Bounds along a uniform stretch of Li₂He⁶⁺ (line)

Two electrons move in the continuum around fixed nuclei: Li(1), Li(2) and He lie on a line in that order, with spacing R. In atomic units Ĥ = h₁ + h₂ + 1/r₁₂ + 18/R, with h = −∇²/2 − 3/r_Li(1) − 3/r_Li(2) − 2/r_He, and the last term of Ĥ is the Coulomb energy among the centres. The point group is C∞v, of whose rotations about the z axis only multiples of 45° are used to sort the states. Enclose the lowest singlet and triplet at R = 0.6, 1 and 1.5, and the two-electron levels between those sizes.

Bounds are rounded outwards (lower ones down, upper ones up), with a²L rounded down and the tangents' coefficients up. Gaps come from the printed numbers.

Certified lower bounds on the lowest few levels of h are:

R | 1σ | 2σ | 3σ | 1π
0.6 | −12.971 | −8.902 | −5.592 | −5.833
1 | −9.784 | −7.874 | −5.700 | −4.784
1.5 | −7.927 | −7.074 | −4.985 | −3.948

The electrons' repulsion is positive, so filling those levels gives a lower bound, called bare. Bazley's bound restores part of the repulsion, by the Cauchy–Schwarz inequality 1/r₁₂ ≥ (Q r₁₂ Q)⁻¹ on a set Q of orbital pairs. Correlated Gaussians give the upper bound. If that lies below Bazley's bound ρ on the next level of the same symmetry (or a later one, if several are treated together), their residual, weighted by the inverse kinetic energy, gives a third lower bound (Temple and Lehmann). The lowest singlet has no node and so is totally symmetric, while for other spins the lower bounds are taken over every symmetry and Gaussians are tried in the likeliest. The leading configurations' weights are uncertified. These first tables omit the Coulomb energy among the centres, and give in brackets the gap to the upper bound as a share of the trial function's mean electron repulsion W.

R | lowest singlet found | W | bare | Bazley | ρ | best enclosure
0.6 | ¹Σ⁺ (1σ)² 99% | 1.875 | −25.942 | −24.069 (6.0%) | −20.106 | [−23.9560973, −23.9560369] (0.0032%)
1 | ¹Σ⁺ (1σ)² 96% | 1.386 | −19.568 | −18.120 (6.8%) | −16.164 | [−18.026528, −18.026410] (0.0085%)
1.5 | ¹Σ⁺ (1σ)² 70%, 1σ 2σ 24% | 0.928 | −15.854 | −14.658 (5.2%) | −13.791 | [−14.609888, −14.609666] (0.024%)

R | lowest triplet found | W | bare | Bazley | ρ | best enclosure
0.6 | ³Σ⁺ 1σ 2σ over 99% | 1.159 | −21.873 | −20.703 (1.8%) | −17.561 | [−20.682744, −20.682637] (0.0092%)
1 | ³Σ⁺ 1σ 2σ over 99% | 0.892 | −17.658 | −16.757 (3.0%) | −14.67 | [−16.730103, −16.729999] (0.012%)
1.5 | ³Σ⁺ 1σ 2σ over 99% | 0.667 | −15.001 | −14.329 (1.9%) | −12.288 | [−14.3166467, −14.3165994] (0.0071%)

R | triplet − singlet with Bazley's bounds | with the best
0.6 | [3.2530369, 3.386363] | [3.2732929, 3.2734603]
1 | [1.269410, 1.390001] | [1.296307, 1.296529]
1.5 | [0.280666, 0.3414006] | [0.2930193, 0.2932886]

Scaling lengths by R turns R²Ĥ into a kinetic energy plus R times a fixed potential, so for the total energy R²E is concave. At each size a, adding the centres' unrounded energy gives totals L ≤ E ≤ U. Chords of a²L bound R²E from below, and the trial function, of kinetic energy T, gives the tangent a²T + a(U − T)R from above. U is raised by 0.0001, which covers the rounding of T for R ≥ a/2.

a | singlet [L, U] | T | a²L | tangent | halfway to the next size
0.6 | [6.0439, 6.0441] | 10.8740 | 2.1758 | 3.9147 − 2.8979R | E(0.8) ∈ [1.67, 2.49]
1 | [−0.0266, −0.0263] | 8.0541 | −0.0266 | 8.0541 − 8.0804R | E(1.25) ∈ [−1.89, −1.30]
1.5 | [−2.6099, −2.6095] | 7.8752 | −5.8723 | 17.7192 − 15.7270R | —

a | triplet [L, U] | T | a²L | tangent | halfway to the next size
0.6 | [9.3172, 9.3175] | 12.3777 | 3.3541 | 4.4560 − 1.8361R | E(0.8) ∈ [3.6, 4.7]
1 | [1.2698, 1.2702] | 9.8972 | 1.2698 | 9.8972 − 8.6270R | E(1.25) ∈ [−1.27, −0.57]
1.5 | [−2.3167, −2.3164] | 9.2055 | −5.2126 | 20.7124 − 17.2828R | —